Glauber dynamics of the Ising antiferromagnet in a field on the martini lattice

Every site of the martini lattice, a honeycomb with every second site replaced by a triangle (each triangle site has 2 triangle bonds and 1 linking bond; each lone site has 3 linking bonds) has a spin + or −. A configuration's weight has a factor 1/6 per triangle bond with equal spins, 4/5 per linking bond with equal spins and 2 per +. At rate 1 each site is redrawn given the rest. Bound the generator's least nonzero decay rate Δ, for all large periodic systems whose sides are multiples of 6 cells.

All bounds and ranges are rounded outwards (lower limits down, upper ones up). The percentage width comes from the printed bounds.

Dobrushin's bound. A one-site difference between two coupled copies heals at rate 1. It spreads to a neighbour no faster than its influence, the total variation by which it changes that neighbour's law. So Δ ≥ 1 − Σ influence. Throughout, outside neighbours are treated as independent, even if shared or adjacent, which only adds cases. A site's law, as one neighbour (the partner) changes, with one row for each value of its odds:
other neighbours | odds +:− without the partner | P(+) if the partner is +, − | influence
triangle site, triangle bond:
triangle +, linking + | 4:15 | 2/47, 8/13 | 350/611
triangle +, linking − | 5:12 | 5/77, 5/7 | 50/77
triangle −, linking + | 48:5 | 8/13, 288/293 | 1400/3809
triangle −, linking − | 15:1 | 5/7, 90/91 | 25/91
triangle site, linking bond:
triangle ++ | 1:18 | 2/47, 5/77 | 81/3619
triangle +− | 2:1 | 8/13, 5/7 | 9/91
triangle −− | 72:1 | 288/293, 90/91 | 162/26663
lone site, linking bond:
linking ++ | 32:25 | 128/253, 8/13 | 360/3289
linking +− | 2:1 | 8/13, 5/7 | 9/91
linking −− | 25:8 | 5/7, 125/157 | 90/1099
With the largest influences rounded up, weighting triangle and lone sites 4:1 multiplies each term by the neighbour's weight over the site's, and 1 − max(2·50/77 + (1/4)·0.1095, 12·9/91) is about −0.33, so it fails.

Pairs. Minus the generator is a sum H of projectors hₓ = 1 − (conditional average over site x), which commute unless adjacent, so H² ≥ H + Σ{h,h′} over bonds. Also {h,h′} ≥ −c(th + h′/t) for any t > 0, with c the two sites' maximal correlation given the rest. The largest distinct values:
bond | their odds without each other | joint weights | c²
triangle | 4:15, 4:15 | [[16,360], [360,225]] | 126000²/(376·585·376·585) = 122500/373321
triangle | 4:15, 5:12 | [[10,144], [225,90]] | 31500²/(154·315·235·234) = 2500/6721
triangle | 5:12, 5:12 | [[25,360], [360,144]] | 126000²/(385·504·385·504) = 2500/5929
triangle | 5:12, 48:5 | [[40,25], [576,10]] | 14000²/(65·586·616·35) = 10000/41899
linking | 1:18, 32:25 | [[128,125], [2880,1800]] | 129600²/(253·4680·3008·1925) = 0.002450
linking | 2:1, 32:25 | [[128,125], [80,50]] | 3600²/(253·130·208·175) = 0.01083
linking | 2:1, 2:1 | [[8,5], [5,2]] | 9²/(13·7·13·7) = 81/8281
linking | 2:1, 25:8 | [[200,80], [125,32]] | 3600²/(280·157·325·112) = 0.008099
So c ≤ 50/77 on triangle bonds and 0.1041 on linking bonds. Then weighting triangle and lone sites 4:1 multiplies each term by the neighbour's weight over the site's, and 1 − max(2·50/77 + (1/4)·0.1041, 12·0.1041) is about −0.32, so it fails.

The coefficient of h may depend on the other sites, which h leaves alone. An exact check shows {h,h′} + ah + a′h′ ≥ 0 with these a, listed by the site's odds without its partner, for partner +, −:
triangle site, triangle bond: 4:15 → 0.447, 0.587; 5:12 → 0.534, 0.676; 48:5 → 0.377, 0.511; 15:1 → 0.273, 0.421
lone site, linking bond: 32:25 → 0.33, 0.371; 2:1 → 0.309, 0.364; 25:8 → 0.262, 0.33
triangle site, linking bond: 1:18 → 0.096, −0.079; 2:1 → 0.026, 0.041; 72:1 → −0.033, 0.148
Over its bonds, a site's a add up, for example, to 2·0.447 + 0.096 = 0.99 amid triangle ++, linking + (triangle); 0.587 + 0.377 + 0.026 = 0.99 amid triangle +−, linking + (triangle); 2·0.534 − 0.079 = 0.989 amid triangle ++, linking − (triangle); 0.676 + 0.273 + 0.041 = 0.99 amid triangle +−, linking − (triangle); 2·0.511 − 0.033 = 0.989 amid triangle −−, linking + (triangle); 2·0.421 + 0.148 = 0.99 amid triangle −−, linking − (triangle); 0.371 + 2·0.309 = 0.989 amid linking ++− (lone). The largest possible sum is 0.99, so Δ ≥ 0.01.

Clusters. A semidefinite program shares the products in H² among the bonds and the connected sets of k sites, so that each set's Σb{h,h′} + Σah is ≥ 0 for every boundary. Then Δ ≥ 1 − Σa, summed over the sets that contain a site.
k | shapes | boundary cases | Δ ≥ (each a constant) | Δ ≥ (each a depends on the neighbours) | unknowns in the latter | seconds
2 | 2 | 19 | fails (≈ −0.32) | 0.0115 | 20 | 0.05
3 | 3 | 59 | 0.390 | 0.417 | 66 | 0.1
4 | 4 | 107 | 0.411 | 0.429 | 110 | 1
5 | 5 | 241 | 0.422 | 0.434 | 190 | 16
Without the positive products of non-neighbours, k = 5 gives 0.425.

Upper bound. Δ ≤ ⟨H²⟩/⟨H⟩ for any test function. Take Σεₓuₓ, with u = 1, −1 on +, − and ε having phases in multiples of π/3 whose differences have mean cosine −1/2 on triangle bonds and −1 on linking bonds (averaging over the pattern's symmetric images gives every such bond that mean), of size 2:1 on triangle and lone sites. With dₓ = hₓuₓ, the ratio is 1 + 2Σ_bonds Re(ε*ε′)⟨dd′⟩/Σ_sites |ε|²⟨d²⟩. Each average lies between its extremes over all boundary conditions of a surrounding patch:
patch | ⟨d²⟩ triangle | ⟨d²⟩ lone | ⟨dd′⟩ triangle | ⟨dd′⟩ linking | Δ ≤
6 sites (0.02 s) | 0.63 to 0.65 | 0.746 to 0.976 | 0.291 to 0.317 | 0.0524 to 0.0697 | 0.531
10 sites (0.03 s) | 0.634 to 0.648 | 0.868 to 0.895 | 0.295 to 0.309 | 0.0584 to 0.0671 | 0.511
14 sites (0.05 s) | 0.638 to 0.643 | 0.878 to 0.891 | 0.297 to 0.306 | 0.0622 to 0.0638 | 0.500
20 sites (0.8 s) | 0.639 to 0.643 | 0.883 to 0.889 | 0.3 to 0.304 | 0.0629 to 0.0635 | 0.494
Per cell, the last is 1 + (−12·0.3 − 12·0.0629)/(12·0.643 + 0.889). So 0.434 ≤ Δ ≤ 0.494, a width of 12% of the upper bound.